Bounds on ground-state correlations in the Hubbard model on a chain with four-rings and five sites per cell at n = 1

Spin-½ electrons move on an infinite one-dimensional lattice with sites A, B, C, D and E in each cell. Each cell's bonds, with the far end's cell offset in brackets, are of four types:
  α: A–C, A–D
  β: A–E
  γ: B–C, B–D
  δ: B–B(1)
Coordination numbers are 3 for A, 4 for B, 2 for C and D, and 1 for E.

  H = −Σ_bonds t T_ij + Σ_sites (U/2) q_i²,

with T_ij = Σ_σ (c†_iσ c_jσ + h.c.) and q_i = n_i − 1. Here t = 1 and U = 16. There is n = 1 electron per site, and e is the ground-state energy per site. What can be proved about ⟨q(C0)²⟩ and ⟨T(B0,C0)⟩ and about other local means, in any ground state averaged over the translations and point symmetries of H? Sites are named by position, so B1 is site B of cell 1.

Bounds and proved ranges are rounded outwards (lower ends down, upper ends up), and a tiny safety margin can shift even round values. Percentages and ratios come from the printed numbers.

Averaging also over spin rotations and the particle–hole symmetry changes none of the means bounded here. The state's expectation values (moments) have the given density, and obey four more kinds of constraint. Minimizing and maximizing a mean over all symmetric moments that do so is a semidefinite program, whose dual certifies the range.

Positivity: ⟨O†O⟩ ≥ 0 for every O on one bond, and for all linear combinations of the following. Operators are taken from windows: those of radius 0 to 6, counted in bonds, around the site E0 hold 1, 2, 4, 5, 7, 13 and 21 sites. The largest supplies c_i; b_i. That of radius 4 supplies S_i; {n_i, n_i²}; c_i c_i; c†_i c_j; c_i c_j; q_i c_j; S_i c_j; c†_i c_j c_j; S_i S_j; S_i c_l. Here a pair i, j is a bond; l is two bonds from i; b_iσ = (2n_i,−σ − 1)c_iσ; S is the spin. Adjoints and all spin components are included. Positivity is also imposed for all O on the sites A0 C0 D0, B0 C0 D0, A0 B0 C0, A0 C0 E0, B0 C0 B1 and B0 B1 B2. These involve 771 moments and give e ≥ −0.19661.

Energy: a ground state lies below every trial state. Uncorrelated sites, filled at random so as to minimize just the on-site terms, have energy 0. A Hartree–Fock state in a doubled cell (local spins up to 0.50, hardly any net spin) gives e ≤ −0.14854. Matrix-product states of bond dimension 16, 40 and 100 give e ≤ −0.18359, −0.18595 and −0.18631. So the moments' energy is held below −0.18631.

Stationarity: ⟨[H, O]⟩ = 0 for every number-conserving O. A search among O of low degree gave 47 independent equations with no new moments, raising the bound to −0.19497. Of six simple examples, the three most violated without stationarity follow. We write P_ij = c†_i↑ c†_i↓ c_j↓ c_j↑ + h.c., X_ij = Σ_σ (c†_iσ c_jσ + h.c.)(n_i,−σ − ½), Y_ij = Σ_σ (c†_iσ c_jσ + h.c.)(n_i,−σ − n_j,−σ)², S_ij = ½ c†_i σ c_j + h.c. (σ being the Pauli matrices) and R_kij = c†_k↑ c†_k↓ (c_i↓ c_j↑ + c_j↓ c_i↑) + h.c.
O = Σ_σ (n_i,−σ − ½) c†_iσ c_jσ − h.c., with i = C0, j = B0, gives after merging equivalent terms
  −1 + 2⟨q(C0)²⟩ − ⟨q(B0) q(C0)⟩ + 4⟨S(B0)·S(C0)⟩ + 2⟨P(B0,C0)⟩ + 8⟨Y(B0,C0)⟩ + ⟨X(C0,D0)⟩ + 2⟨X(C0,B1)⟩ − 0.5⟨q(C0) T(A0,B0)⟩ + 2⟨S(C0)·S(A0,B0)⟩ + ⟨R(C0,A0,B0)⟩ = 0.
From the best trial state's unrounded means these terms are about −1.00, 0.04, 0.01, −1.68, 0.02, 2.55, 0.02, 0.01, 0.01, 0.004 and 0.02, which cancel to two decimals. Without stationarity, the moments found at the lowest and highest ⟨q(C0)²⟩ make it −0.70 and 0.77.
O = Σ_σ (n_i,−σ − ½) c†_iσ c_jσ − h.c., with i = C0, j = A0, gives after merging equivalent terms
  −1 + 2⟨q(C0)²⟩ − ⟨q(A0) q(C0)⟩ + 4⟨S(A0)·S(C0)⟩ + 2⟨P(A0,C0)⟩ + 8⟨Y(A0,C0)⟩ + ⟨X(C0,D0)⟩ + ⟨X(C0,E0)⟩ − 0.5⟨q(C0) T(A0,B0)⟩ + 2⟨S(C0)·S(A0,B0)⟩ + ⟨R(C0,A0,B0)⟩ = 0.
From the best trial state's unrounded means these terms are about −1.00, 0.04, 0.01, −1.46, 0.02, 2.33, 0.02, 0.01, 0.01, 0.004 and 0.02, which cancel to two decimals. Without stationarity, the moments found at the lowest and highest ⟨q(C0)²⟩ make it −0.64 and 0.73.
O = Σ_σ (n_i,−σ − ½) c†_iσ c_jσ − h.c., with i = A0, j = C0, gives after merging equivalent terms
  −1 + 2⟨q(A0)²⟩ + ⟨X(A0,B0)⟩ − ⟨q(A0) q(C0)⟩ + 4⟨S(A0)·S(C0)⟩ + 2⟨P(A0,C0)⟩ + 8⟨Y(A0,C0)⟩ − 0.5⟨q(A0) T(C0,D0)⟩ + 2⟨S(A0)·S(C0,D0)⟩ + ⟨R(A0,C0,D0)⟩ − 0.5⟨q(A0) T(C0,E0)⟩ + 2⟨S(A0)·S(C0,E0)⟩ + ⟨R(A0,C0,E0)⟩ = 0.
From the best trial state's unrounded means these terms are about −1.00000, 0.05682, 0.01891, 0.00879, −1.45856, 0.01758, 2.33344, 0.00879, 0.00568, 0.01758, 0.00955, −0.03810 and 0.01909, with sum −0.00043. Without stationarity, the moments found at the lowest and highest ⟨q(C0)²⟩ make it −0.61 and 0.70.

Stability: the state is a ground state of H − μN for some chemical potential μ, so ⟨O†[H − μN, O]⟩ ≥ 0. This is imposed for linear combinations of one-site operators from the window of radius 4. Particle–hole symmetry allows μ = 0, so they may add or remove particles. For Hermitian O it is the sum rule ⟨[O, [H, O]]⟩ ≥ 0:
  O = q(C0) gives ⟨T(A0,C0)⟩ + ⟨T(B0,C0)⟩ ≥ 0.

The table has the proved ranges as constraints are added, and then as some are weakened again.
constraints | ⟨q(C0)²⟩ | ⟨T(B0,C0)⟩ | seconds
single bonds and energy | 0.0001 to 0.2620 | −0.315 to 1.759 | <0.1
positivity and energy | 0.0103 to 0.0331 | 0.193 to 0.467 | 3
+ stationarity | 0.0158 to 0.0237 | 0.239 to 0.362 | 4
+ stability | 0.0158 to 0.0236 | 0.239 to 0.362 | 4
all four, with the mean-field ceiling −0.14854 | 0.0086 to 0.0318 | 0.050 to 0.390 | 4
no energy ceiling | 0.0000 to 0.0343 | −0.001 to 0.403 | 4
no energy ceiling and no stability | 0.0000 to 1.0000 | −0.920 to 0.918 | 3
For ⟨q(C0)²⟩, stationarity narrows the range by 65%, and stability then narrows it by 1.3%. With no ceiling it is 4.4 times as wide, and there stability cuts 97% of the range. For ⟨T(B0,C0)⟩, stationarity narrows the range by 55%. With no ceiling it is 3.3 times as wide, and there stability cuts 78% of the range.

With all constraints, the proved ranges are these, beside uncertified values.
mean | bonds apart | proved range | best trial state | mean field
⟨q(C0)²⟩ | 0 | 0.0158 to 0.0236 | 0.0190 | 0.0152
⟨q(A0)²⟩ | 0 | 0.0262 to 0.0355 | 0.0284 | 0.0228
⟨q(E0)²⟩ | 0 | 0.0057 to 0.0152 | 0.0109 | 0.0078
⟨q(B0)²⟩ | 0 | 0.029 to 0.050 | 0.034 | 0.030
⟨T(B0,C0)⟩ | 1 | 0.239 to 0.362 | 0.324 | 0.244
⟨T(B0,B1)⟩ | 1 | 0.157 to 0.405 | 0.230 | 0.244
⟨T(A0,E0)⟩ | 1 | 0.184 to 0.461 | 0.349 | 0.248
⟨T(A0,C0)⟩ | 1 | 0.204 to 0.358 | 0.296 | 0.245
⟨S(A0)·S(E0)⟩ | 1 | −0.683 to −0.123 | −0.456 | −0.248
⟨S(B0)·S(C0)⟩ | 1 | −0.481 to −0.228 | −0.419 | −0.244
⟨S(A0)·S(C0)⟩ | 1 | −0.481 to −0.152 | −0.365 | −0.246
⟨S(B0)·S(B1)⟩ | 1 | −0.434 to −0.012 | −0.209 | −0.241
⟨q(A0) q(C0)⟩ | 1 | −0.0122 to −0.0058 | −0.0088 | −0.0075
⟨q(B0) q(B1)⟩ | 1 | −0.022 to 0.004 | −0.007 | −0.007
⟨q(A0) q(E0)⟩ | 1 | −0.0143 to −0.0054 | −0.0106 | −0.0077
⟨q(B0) q(C0)⟩ | 1 | −0.0125 to −0.0066 | −0.0096 | −0.0075

The sign of the spin correlation is antiferromagnetic for ⟨S(A0)·S(E0)⟩, ⟨S(B0)·S(C0)⟩, ⟨S(A0)·S(C0)⟩ and ⟨S(B0)·S(B1)⟩. The ranges prove, for instance, ⟨q(C0)²⟩ > ⟨q(E0)²⟩, ⟨q(A0)²⟩ > ⟨q(C0)²⟩, ⟨q(A0)²⟩ > ⟨q(E0)²⟩ and ⟨q(B0)²⟩ > ⟨q(C0)²⟩. They exclude the mean-field value of ⟨q(C0)²⟩ and ⟨q(A0)²⟩. The energy itself is known to 4.6% of the 0.18631 gained over the uncorrelated sites: −0.19497 ≤ e ≤ −0.18631.